Handy–Bessis bounds for a superconducting island with Josephson energy 15 cos φ + 15 cos 2φ − 5 cos 3φ

A superconducting island has H = 4n² + V in units of its charging energy e²/2C, with V = 15 cos φ + 15 cos 2φ − 5 cos 3φ. The phase φ has period 2π, and n = −i d/dφ counts Cooper pairs, with no cut-off. V has local minima of −21.0 at φ ≈ ±1.95; a local maximum of 5.00 at φ = π; a local maximum of 25.0 at φ = 0. Bound the lowest level, E₀.

Bounds, including derived ones, are rounded outwards (lower ones down, upper ones up). Widths come from the printed numbers.

The lowest state has no node, so cₜ = ∫ψ cos tφ dφ are the moments of a positive measure. For a test function h, (H − E)h = R with
  R = −4h″ + (15 cos φ + 15 cos 2φ − 5 cos 3φ − E)h.
At E = E₀, ∫Rψ dφ = 0. Taking h = cos tφ gives
  −2.5cₜ₊₃ + 7.5cₜ₊₂ + 7.5cₜ₊₁ + [4t² − E]cₜ + 7.5cₜ₋₁ + 7.5cₜ₋₂ − 2.5cₜ₋₃ = 0
With c₀ = 1, in terms of E, c₁ and c₂,
  c₃ = −0.2E + 3c₁ + 3c₂
  c₄ = 3 − 0.6E + 13.6c₁ − 0.4Ec₁ + 11c₂
  c₅ = 12 − 2.4E + 51.8c₁ − 1.2Ec₁ + 48.4c₂ − 0.4Ec₂
  c₆ = 44 − 11.88E + 0.08E² + 242.4c₁ − 6Ec₁ + 224.4c₂ − 2.4Ec₂
  c₇ = 244.8 − 60E + 0.48E² + 1238.76c₁ − 37.28Ec₁ + 0.16E²c₁ + 1112c₂ − 12.8Ec₂

Their Toeplitz matrix must be positive. Where that fails, some h has R > 0, which the integral above forbids at E₀. At E = −13,
  h = 4 − 2.4 cos φ − 2 cos 2φ + cos 3φ
  h″ = 2.4 cos φ + 8 cos 2φ − 9 cos 3φ
  R = 16.5 − 1.3 cos φ − 2.5 cos 2φ − 4 cos 3φ − 1.5 cos 4φ + 12.5 cos 5φ − 2.5 cos 6φ
R is positive, with minimum 1.6 at φ ≈ ±1.93. As h > 0 too, the local energy E + R/h exceeds E, and E₀ > −13 (Barta).
At E = −10.07,
  h = 870 − 590 cos φ − 466 cos 2φ + 270 cos 3φ + 3 cos 4φ − 30 cos 5φ + 6 cos 6φ + cos 7φ
  h″ = 590 cos φ + 1864 cos 2φ − 2430 cos 3φ − 48 cos 4φ + 750 cos 5φ − 216 cos 6φ − 49 cos 7φ
  R = 165.9 + 11.2 cos φ + 73.88 cos 2φ − 48.6 cos 3φ + 44.71 cos 4φ − 37.1 cos 5φ + 54.42 cos 6φ + 18.57 cos 7φ + 127.5 cos 8φ − 7.5 cos 9φ − 2.5 cos 10φ
R is positive, with minimum 11 at φ ≈ ±1.99. Also h > 0, so E₀ > −10.07.
At E = −6,
  h = −2.3 + 2 cos φ + 1.7 cos 2φ − cos 3φ
  h″ = −2 cos φ − 6.8 cos 2φ + 9 cos 3φ
  R = 16.45 + 1.5 cos φ + 5.4 cos 2φ − 2.75 cos 3φ + 0.25 cos 4φ − 11.75 cos 5φ + 2.5 cos 6φ
R is positive, with minimum 2.0 at φ ≈ ±2.49. Here h changes sign at φ ≈ ±0.711. Kept only where h < 0, so that hR < 0, the test function is a trial state of energy below E, so E₀ < −6.
At E = −9.85,
  h = −853 + 590 cos φ + 470 cos 2φ − 270 cos 3φ − 2 cos 4φ + 30 cos 5φ − 6 cos 6φ − cos 7φ
  h″ = −590 cos φ − 1880 cos 2φ + 2430 cos 3φ + 32 cos 4φ − 750 cos 5φ + 216 cos 6φ + 49 cos 7φ
  R = 222.95 + 131.5 cos φ + 189.5 cos 2φ + 60.5 cos 3φ + 59.8 cos 4φ + 28 cos 5φ − 45.6 cos 6φ − 20.85 cos 7φ − 127.5 cos 8φ + 7.5 cos 9φ + 2.5 cos 10φ
R is positive, with minimum 2.0 at φ ≈ ±1.62. Here h < 0, so the local energy E + R/h is below E, and E₀ < −9.85.
The table has the best bounds found as more moments are used, each with an exactly checked h. Diagonalization guides the search for E. The interval's width is relative to the first excitation energy, E₁ − E₀ ≈ 1.38.

moments up to | largest parity block | E₀ | width | seconds
harmonic 4 | 3 | [−20.03, 6.95] | 20 | 0.03
harmonic 6 | 4 | [−12.33, −6.83] | 4.0 | 0.03
harmonic 8 | 5 | [−10.37, −9.54] | 0.60 | 0.05
harmonic 10 | 6 | [−10.04, −9.88] | 0.12 | 0.03
harmonic 12 | 7 | [−9.9650, −9.9568] | 0.0059 | 0.03
harmonic 14 | 8 | [−9.960945, −9.960856] | 6.4×10⁻⁵ | 0.04
harmonic 16 | 9 | [−9.9609049, −9.9608964] | 6.2×10⁻⁶ | 0.06
harmonic 20 | 11 | [−9.96090071, −9.96090069] | 1.4×10⁻⁸ | 0.08

E₀ is concave in the coefficient of cos φ in V, with slope ⟨cos φ⟩. The same method gives E₀ ≥ −9.7193361 at 14.4 and E₀ ≥ −10.2082519 at 15.6. The chords to E₀ ≤ −9.96090069 at 15 put ⟨cos φ⟩ in [−0.4123, −0.4026], and diagonalization gives −0.4075.

Let E* be the lowest level for V = 7.5 cos φ + 15 cos 2φ − 5 cos 3φ. With test functions h,
  R = −4h″ + (7.5 cos φ + 15 cos 2φ − 5 cos 3φ − E)h
  −2.5cₜ₊₃ + 7.5cₜ₊₂ + 3.75cₜ₊₁ + [4t² − E]cₜ + 3.75cₜ₋₁ + 7.5cₜ₋₂ − 2.5cₜ₋₃ = 0
  c₃ = −0.2E + 1.5c₁ + 3c₂
  c₄ = 1.5 − 0.6E + 9.1c₁ − 0.4Ec₁ + 9.5c₂
  c₅ = 7.5 − 2.1E + 30.05c₁ − 1.2Ec₁ + 39.4c₂ − 0.4Ec₂
At E = −7.8,
  h = 25.8 − 9.4 cos φ − 16 cos 2φ + 6 cos 3φ + cos 4φ − cos 5φ
  h″ = 9.4 cos φ + 64 cos 2φ − 54 cos 3φ − 16 cos 4φ + 25 cos 5φ
  R = 30.99 + 34.58 cos φ + 26.95 cos 2φ − 0.45 cos 3φ − 5.95 cos 4φ − 19.05 cos 5φ − 11.25 cos 6φ − 10 cos 7φ + 2.5 cos 8φ
R is positive, with minimum 1.1 at φ ≈ ±1.20. Also h > 0, so E* > −7.8.
At E = −7,
  h = −24.1 + 12 cos φ + 17 cos 2φ − 6.4 cos 3φ − cos 4φ + cos 5φ
  h″ = −12 cos φ − 68 cos 2φ + 57.6 cos 3φ + 16 cos 4φ − 25 cos 5φ
  R = 19.8 + 17 cos φ + 10.5 cos 2φ + 2.8 cos 3φ + 6.25 cos 4φ + 12.75 cos 5φ + 12.25 cos 6φ + 10 cos 7φ − 2.5 cos 8φ
R is positive, with minimum 0.79 at φ ≈ ±1.58. Here h < 0, so the local energy E + R/h is below E, and E* < −7.
Moments up to harmonic 20 put E* in [−7.38171562, −7.38171560], and E* − E₀ in [2.57918507, 2.57918511].